H₄³⁺ as an irregular cluster: a lower bound from the local energy, built term by term

An electron moves around these fixed nuclei, with positions (x, y, z) in bohr:
  1: charge 1 at (−2, 2.6, −0.2)
  2: charge 1 at (0.3, −0.6, 1.3)
  3: charge 1 at (−2.4, −2.1, −0.6)
  4: charge 1 at (4.1, 0.1, −0.5)
E is the ground-state energy. In atomic units, without the constant repulsion between the nuclei, H = −∇²/2 + V, where V is the sum over the nuclei of −(charge)/(distance from the nucleus). Write Δ for ∇².
A variational calculation with many Gaussians gives E ≈ −1.2853 (computed). The task is to prove a lower bound without a basis set.

Terms that are alike share a coefficient, and are written as sums:
  Σ_A is over nucleus 1
  Σ_B is over nucleus 2
  Σ_C is over nucleus 3
  Σ_D is over nucleus 4
  Σ_K is over the pair (2, 3), 3.6 apart
  Σ_L is over the pair (1, 2), 4.2 apart
  Σ_M is over the pair (2, 4), 4.3 apart
  Σ_N is over the pair (1, 3), 4.7 apart
Inside a sum, a is the electron's distance from the first nucleus and b from the second. So |∇a| = 1 and Δa = 2/a, and c = ∇a·∇b is the cosine of the angle between the directions to the two nuclei. Also r² = x² + y² + z².

The local energy of φ = exp(−S) is
  W = Hφ/φ = V + ΔS/2 − |∇S|²/2.
For any state ψ, integration by parts gives ⟨ψ|H − W|ψ⟩ = ∫|∇ψ − ψ∇φ/φ|²/2 ≥ 0, so E ≥ inf W (Barta's inequality). Here S must be finite inside the region. It may have cusps, but no kink across a surface, which would add a delta function to W. W is concave in the coefficients of S, so optimizing them is a convex problem with one constraint for each configuration, and only a few constraints are active. Adding a multiple of f to S changes W at the rate Δf/2 − ∇S·∇f. It can raise the best bound by at most its coefficient times the sum of these rates, weighted by the active constraints' Lagrange multipliers. Limits are for ε → 0⁺. Where W diverges, the constraint is that its leading coefficient is not negative, and the rates are those of that coefficient. The rates use the printed coefficients. Multipliers and optimized values are only computed. The multipliers add up to 1, apart from those where W diverges, and negligible ones are left out. “Proved” means that W ≥ the bound was verified for all configurations by interval arithmetic on boxes, with 1/r as a coordinate far away, and with each pole bounded through its coefficient. Proved bounds are rounded down, and the gaps and their percentages come from the bounds and E as printed.

Start with S = α Σ_A(a) + β Σ_B(a) + γ Σ_C(a) + δ Σ_D(a), a product of orbitals on all the nuclei. W's poles at the nuclei must not be negative, so α ≥ 1, β ≥ 1, γ ≥ 1 and δ ≥ 1. But far away all the ∇a are parallel, so |∇S|² tends to at least 16, and the best bound is only −8. S needs each cusp only near its own nucleus.

Each new term comes from a scan of simple ones, with additive constants sized from the variational calculation. Every candidate in turn is added, with all the coefficients roughly optimized, and one is picked by how close its bound comes to the computed E, with a penalty for a long formula. The other candidates shown are sampled afterwards, favouring those that gain, but leaving out any that beat it or nearly tie. Pairs of the candidates shown are tried too, though some may be skipped. A pair is kept only if it looks clearly better than those tried that include the term picked and have no tiny coefficient. The search also tries dropping a term that it added earlier. These tries are reported only when they are adopted.

Round 1. About 330 candidates are tried for a term ηf, including these:
  f = ln(Σ_A(exp(−0.8a)) + 0.5 Σ_B(exp(−0.8a)) + Σ_C(exp(−0.8a)) + Σ_D(exp(−0.8a))).
  f = Σ_A(ln(5 + a²)), Δf = Σ_A(6/(5 + a²) − 4a²/(5 + a²)²).
  f = ln(Σ_A(exp(−0.8a)) + 2 Σ_B(exp(−0.8a)) + Σ_C(exp(−0.8a)) + Σ_D(exp(−0.8a))).
  f = Σ_N(a/(a + b)), Δf = Σ_N(2/(a(a + b)) − 2(2 + c)/(a + b)² − 2a/(b(a + b)²) + 4a(1 + c)/(a + b)³).
With all the coefficients optimized again:
  f | best η | bound
  ln(Σ_A(exp(−0.8a)) + 0.5 Σ_B(exp(−0.8a)) + Σ_C(exp(−0.8a)) + Σ_D(exp(−0.8a))) | −1.3 | −1.41
  Σ_A(ln(5 + a²)) | no gain (meaning under about 1% of what is left to gain)
  ln(Σ_A(exp(−0.8a)) + 2 Σ_B(exp(−0.8a)) + Σ_C(exp(−0.8a)) + Σ_D(exp(−0.8a))) | −1.3 | −1.34
  Σ_N(a/(a + b)) | no gain
Keep ln(Σ_A(exp(−0.8a)) + 2 Σ_B(exp(−0.8a)) + Σ_C(exp(−0.8a)) + Σ_D(exp(−0.8a))), so that S = α Σ_A(a) + β Σ_B(a) + γ Σ_C(a) + δ Σ_D(a) + η ln(Σ_A(exp(−0.8a)) + 2 Σ_B(exp(−0.8a)) + Σ_C(exp(−0.8a)) + Σ_D(exp(−0.8a))).
With η = −1.3, δ = 0.06, γ = 0.09, β = 0.037 and α = 0.074, E ≥ −1.341 is proved, which leaves a gap of 0.056 to the computed E.
At the optimum, the active constraints are:
  (1) (−0.8, −0.1, −0.5), 2.2 from nucleus 2: multiplier 0.59
  (2) (0.58, −0.75, 1.91), 0.69 from nucleus 2: multiplier 0.38
  (3) (−2.6, −2.35, −0.6), 0.32 from nucleus 3: multiplier 0.03

Round 2. About 320 candidates are tried for a term ζf, including these:
  f = ln(Σ_A(exp(−1.2a)) + Σ_B(exp(−1.2a)) + 0.7 Σ_C(exp(−1.2a)) + Σ_D(exp(−1.2a))).
  f = Σ_D(1/(5 + a²)), Δf = Σ_D(8a²/(5 + a²)³ − 6/(5 + a²)²).
  f = Σ_K(ln(5 + (a − b)²)), Δf = Σ_K(4(a − b)/(a(5 + (a − b)²)) − 4(a − b)/(b(5 + (a − b)²)) + 4(1 − c)/(5 + (a − b)²) + 8(a − b)²(c − 1)/(5 + (a − b)²)²).
  f = xy/(5 + r²), Δf = 8r²xy/(5 + r²)³ − 14xy/(5 + r²)².
  f = x/(5 + r²)², Δf = 24r²x/(5 + r²)⁴ − 20x/(5 + r²)³.
  f = Σ_B(ln(5 + a)), Δf = Σ_B(2/(a(5 + a)) − 1/(5 + a)²).
One more from the sample is left out, because its weighted sum of rates is unreliable.
With all the coefficients optimized again:
  f | rates at (1), (2), (3) | weighted sum | best ζ | bound
  ln(Σ_A(exp(−1.2a)) + Σ_B(exp(−1.2a)) + 0.7 Σ_C(exp(−1.2a)) + Σ_D(exp(−1.2a))) | 0.40, −0.28, −2.2 | 0.064 | 0.21 | −1.327
  Σ_D(1/(5 + a²)) | 0.0018, 0.0041, 0.0052 | 0.0028 | 1.4 | −1.336
  Σ_K(ln(5 + (a − b)²)) | 0.50, −0.39, −1.1 | 0.11 | 0.069 | −1.335
  xy/(5 + r²) | 0.0088, 0.054, −0.16 | 0.021 | 0.055 | −1.339
  x/(5 + r²)² | 0.030, −0.0015, −0.0051 | 0.017 | 0.27 | −1.337
  Σ_B(ln(5 + a)) | −0.025, 0.032, −0.098 | −0.0055 | −0.51 | −1.337
Keep ln(Σ_A(exp(−1.2a)) + Σ_B(exp(−1.2a)) + 0.7 Σ_C(exp(−1.2a)) + Σ_D(exp(−1.2a))), so that S = α Σ_A(a) + β Σ_B(a) + γ Σ_C(a) + δ Σ_D(a) + η ln(Σ_A(exp(−0.8a)) + 2 Σ_B(exp(−0.8a)) + Σ_C(exp(−0.8a)) + Σ_D(exp(−0.8a))) + ζ ln(Σ_A(exp(−1.2a)) + Σ_B(exp(−1.2a)) + 0.7 Σ_C(exp(−1.2a)) + Σ_D(exp(−1.2a))).
With ζ = 0.2, η = −1.65, δ = 0.06, γ = 0.087, β = 0.02 and α = 0.05, E ≥ −1.328 is proved, which leaves a gap of 0.043.
At the optimum, the active constraints are:
  (1) (−0.1, 0, −0.5), 1.9 from nucleus 2: multiplier 0.41
  (2) (0.58, −0.57, 1.98), 0.74 from nucleus 2: multiplier 0.32
  (3) (−2.3, −1.8, 0.4), 1.0 from nucleus 3: multiplier 0.22
  (4) (−2.57, −2.37, −0.4), 0.38 from nucleus 3: multiplier 0.05

Round 3. About 320 candidates are tried for a term κf, including these:
  f = Σ_L((a − b)³), Δf = Σ_L(−6a²/b + 30a + 6b²/a − 30b − 12ac + 12bc).
  f = Σ_K(ln(2 + ab)), Δf = Σ_K(2a/(b(2 + ab)) + 2b/(a(2 + ab)) + 2c/(2 + ab) − a²/(2 + ab)² − b²/(2 + ab)² − 2abc/(2 + ab)²).
  f = Σ_K(ln(a + b)), Δf = Σ_K(2/(a(a + b)) + 2/(b(a + b)) − 2(1 + c)/(a + b)²).
  f = Σ_L(ln(2 + ab)), Δf = Σ_L(2a/(b(2 + ab)) + 2b/(a(2 + ab)) + 2c/(2 + ab) − a²/(2 + ab)² − b²/(2 + ab)² − 2abc/(2 + ab)²).
  f = Σ_A(1/(5 + a²)), Δf = Σ_A(8a²/(5 + a²)³ − 6/(5 + a²)²).
  f = Σ_A(√(5 + a²)), Δf = Σ_A(3/√(5 + a²) − a²/((5 + a²)√(5 + a²))).
  f = Σ_M(ab/(0.5 + a + b)), Δf = Σ_M(2a/(b(0.5 + a + b)) + 2b/(a(0.5 + a + b)) + 2c/(0.5 + a + b) − 2a(2 + c)/(0.5 + a + b)² − 2b(2 + c)/(0.5 + a + b)² + 4ab(1 + c)/(0.5 + a + b)³).
With all the coefficients optimized again:
  f | rates at (1), (2), (3), (4) | weighted sum | best κ | bound
  Σ_L((a − b)³) | 13, −23, 4.1, 1.8 | −1.0 | no gain
  Σ_K(ln(2 + ab)) | −0.15, −0.25, 0.045, 1.1 | −0.077 | −0.012 | −1.326
  Σ_K(ln(a + b)) | −0.050, −0.19, 0.12, 0.17 | −0.046 | −0.18 | −1.321
  Σ_L(ln(2 + ab)) | −0.097, −0.25, 0.024, −0.28 | −0.13 | −0.014 | −1.325
  Σ_A(1/(5 + a²)) | −0.0049, 0.010, 0.0026, 0.011 | 0.0023 | 0.30 | −1.326
  Σ_A(√(5 + a²)) | 0.41, −0.46, 0.083, −0.66 | 0.0062 | no gain
  Σ_M(ab/(0.5 + a + b)) | −0.15, 0.0060, 0.067, −0.29 | −0.059 | −0.051 | −1.324
Keep Σ_K(ln(a + b)), so that S = α Σ_A(a) + β Σ_B(a) + γ Σ_C(a) + δ Σ_D(a) + η ln(Σ_A(exp(−0.8a)) + 2 Σ_B(exp(−0.8a)) + Σ_C(exp(−0.8a)) + Σ_D(exp(−0.8a))) + ζ ln(Σ_A(exp(−1.2a)) + Σ_B(exp(−1.2a)) + 0.7 Σ_C(exp(−1.2a)) + Σ_D(exp(−1.2a))) + κ Σ_K(ln(a + b)).
With κ = −0.2, ζ = 0.13, η = −1.53, δ = 0.06, γ = 0.134, β = 0.068 and α = 0.06, E ≥ −1.323 is proved, which leaves a gap of 0.038.

So far, S = 0.06 Σ_A(a) + 0.068 Σ_B(a) + 0.134 Σ_C(a) + 0.06 Σ_D(a) − 1.53 ln(Σ_A(exp(−0.8a)) + 2 Σ_B(exp(−0.8a)) + Σ_C(exp(−0.8a)) + Σ_D(exp(−0.8a))) + 0.13 ln(Σ_A(exp(−1.2a)) + Σ_B(exp(−1.2a)) + 0.7 Σ_C(exp(−1.2a)) + Σ_D(exp(−1.2a))) − 0.2 Σ_K(ln(a + b))
gives E ≥ −1.323. The gap is 2.9% of the binding energy, −E.

The search went further. Those steps are left out, as each gained little or was not proved, but they did lead to a better bound. The best one proved is E ≥ −1.31, which leaves a gap of 0.025, and comes from
  S = 0.073 Σ_A(a) + 0.081 Σ_B(a) + 0.123 Σ_C(a) + 0.074 Σ_D(a) − 1.54 ln(Σ_A(exp(−0.8a)) + 2 Σ_B(exp(−0.8a)) + Σ_C(exp(−0.8a)) + Σ_D(exp(−0.8a))) + 0.23 ln(Σ_A(exp(−1.2a)) + Σ_B(exp(−1.2a)) + 0.7 Σ_C(exp(−1.2a)) + Σ_D(exp(−1.2a))) − 0.23 Σ_K(ln(a + b)) − 0.1 Σ_L(ln(a + b)) − 0.17 ln(Σ_A(exp(−0.8a)) + Σ_B(exp(−0.8a)) + 2 Σ_C(exp(−0.8a)) + Σ_D(exp(−0.8a))) + 1.5 Σ_D(1/(5 + a²)).